Envelope bounds from Coulomb and oscillator tangents

(a) A particle in three dimensions has H = −∇² + V with V = ln(r + 1)/2 − 8/r (ħ²/2m = 1). E(n, ℓ) is the level with n radial nodes and angular momentum ℓ. Enclose E(0, 2), E(1, 0) and E(1, 2).
(b) As in (a), with V = 4 ln(r + 1) − 8/r.

Bounds are rounded outwards (lower ones down, upper ones up). Percentage gaps come from the rounded numbers as printed.

(a) Here V′ = 8/r² + 1/(2(r + 1)), and
  (r²V′)′ = r(r + 2)/(2(r + 1)²) ≥ 0
  (V′/r)′ = −(2r + 1)/(2r²(r + 1)²) − 24/r⁴ ≤ 0
So V is convex in −1/r and concave in r². It lies above each tangent A − Z/r, with levels A − Z²/(2n + 2ℓ + 2)², and below each tangent B + ω²r², with levels B + ω(4n + 2ℓ + 3).

E(0, 2). The best Coulomb contact solves r³V′ = 18, near r = 2.07. At r = 2, Z = r²V′ = 26/3 and A = V + rV′ = 1/3 + (1/2) ln 3, so E ≥ 1/3 + (1/2) ln 3 − (13/9)² > −1.21. For the oscillator r³V′ = 49/2 near 2.72. At r = 3, ω² = V′/(2r) = 73/432 and B = V − rV′/2 = (1/2) ln 4 − 67/16, so E ≤ (1/2) ln 4 − 67/16 + 7√(73/432) < −0.61.

E(1, 0). The best Coulomb contact solves r³V′ = 8, near r = 0.971. At r = 1, Z = r²V′ = 33/4 and A = V + rV′ = 1/4 + (1/2) ln 2, so E ≥ 1/4 + (1/2) ln 2 − (33/16)² > −3.66. For the oscillator r³V′ = 49/2 near 2.72. At r = 3, ω² = V′/(2r) = 73/432 and B = V − rV′/2 = (1/2) ln 4 − 67/16, so E ≤ (1/2) ln 4 − 67/16 + 7√(73/432) < −0.61.

E(1, 2). The best Coulomb contact solves r³V′ = 32, near r = 3.43. At r = 7/2, Z = r²V′ = 337/36 and A = V + rV′ = 7/18 + ln(9/2)/2, so E ≥ 7/18 + ln(9/2)/2 − (337/288)² > −0.23. For the oscillator r³V′ = 121/2 near 5.78. At r = 6, ω² = V′/(2r) = 37/1512 and B = V − rV′/2 = (1/2) ln 7 − 31/14, so E ≤ (1/2) ln 7 − 31/14 + 11√(37/1512) < 0.48.

The bounds, and their gap as a share of the state's kinetic energy, are
level | lower | upper | numerical (uncertified) | kinetic energy (uncertified) | gap
E(0, 2) | −1.21 | −0.61 | −1.168 | 2.11 | 28%
E(1, 0) | −3.66 | −0.61 | −3.562 | 4.28 | 71%
E(1, 2) | −0.23 | 0.48 | −0.151 | 1.37 | 52%

(b) Here V′ = 8/r² + 4/(r + 1), and
  (r²V′)′ = 4r(r + 2)/(r + 1)² ≥ 0
  (V′/r)′ = −4(2r + 1)/(r²(r + 1)²) − 24/r⁴ ≤ 0
So V is convex in −1/r and concave in r².

E(0, 2). The best Coulomb contact solves r³V′ = 18, near r = 1.54. At r = 3/2, Z = r²V′ = 58/5 and A = V + rV′ = 12/5 + 4 ln(5/2), so E ≥ 12/5 + 4 ln(5/2) − (29/15)² > 2.32. For the oscillator r³V′ = 49/2 near 1.89. At r = 2, ω² = V′/(2r) = 5/6 and B = V − rV′/2 = 4 ln 3 − 22/3, so E ≤ 4 ln 3 − 22/3 + 7√(5/6) < 3.46.

E(1, 0). The best Coulomb contact solves r³V′ = 8, near r = 0.839. At r = 3/4, Z = r²V′ = 65/7 and A = V + rV′ = 12/7 + 4 ln(7/4), so E ≥ 12/7 + 4 ln(7/4) − (65/28)² > −1.44. For the oscillator r³V′ = 49/2 near 1.89. At r = 2, ω² = V′/(2r) = 5/6 and B = V − rV′/2 = 4 ln 3 − 22/3, so E ≤ 4 ln 3 − 22/3 + 7√(5/6) < 3.46.

E(1, 2). The best Coulomb contact solves r³V′ = 32, near r = 2.25. At r = 5/2, Z = r²V′ = 106/7 and A = V + rV′ = 20/7 + 4 ln(7/2), so E ≥ 20/7 + 4 ln(7/2) − (53/28)² > 4.28. For the oscillator r³V′ = 121/2 near 3.32. At r = 3, ω² = V′/(2r) = 17/54 and B = V − rV′/2 = 4 ln 4 − 11/2, so E ≤ 4 ln 4 − 11/2 + 11√(17/54) < 6.22.

The bounds, and their gap as a share of the state's kinetic energy, are
level | lower | upper | numerical (uncertified) | kinetic energy (uncertified) | gap
E(0, 2) | 2.32 | 3.46 | 2.577 | 3.84 | 30%
E(1, 0) | −1.44 | 3.46 | −0.681 | 5.95 | 82%
E(1, 2) | 4.28 | 6.22 | 4.891 | 3.21 | 60%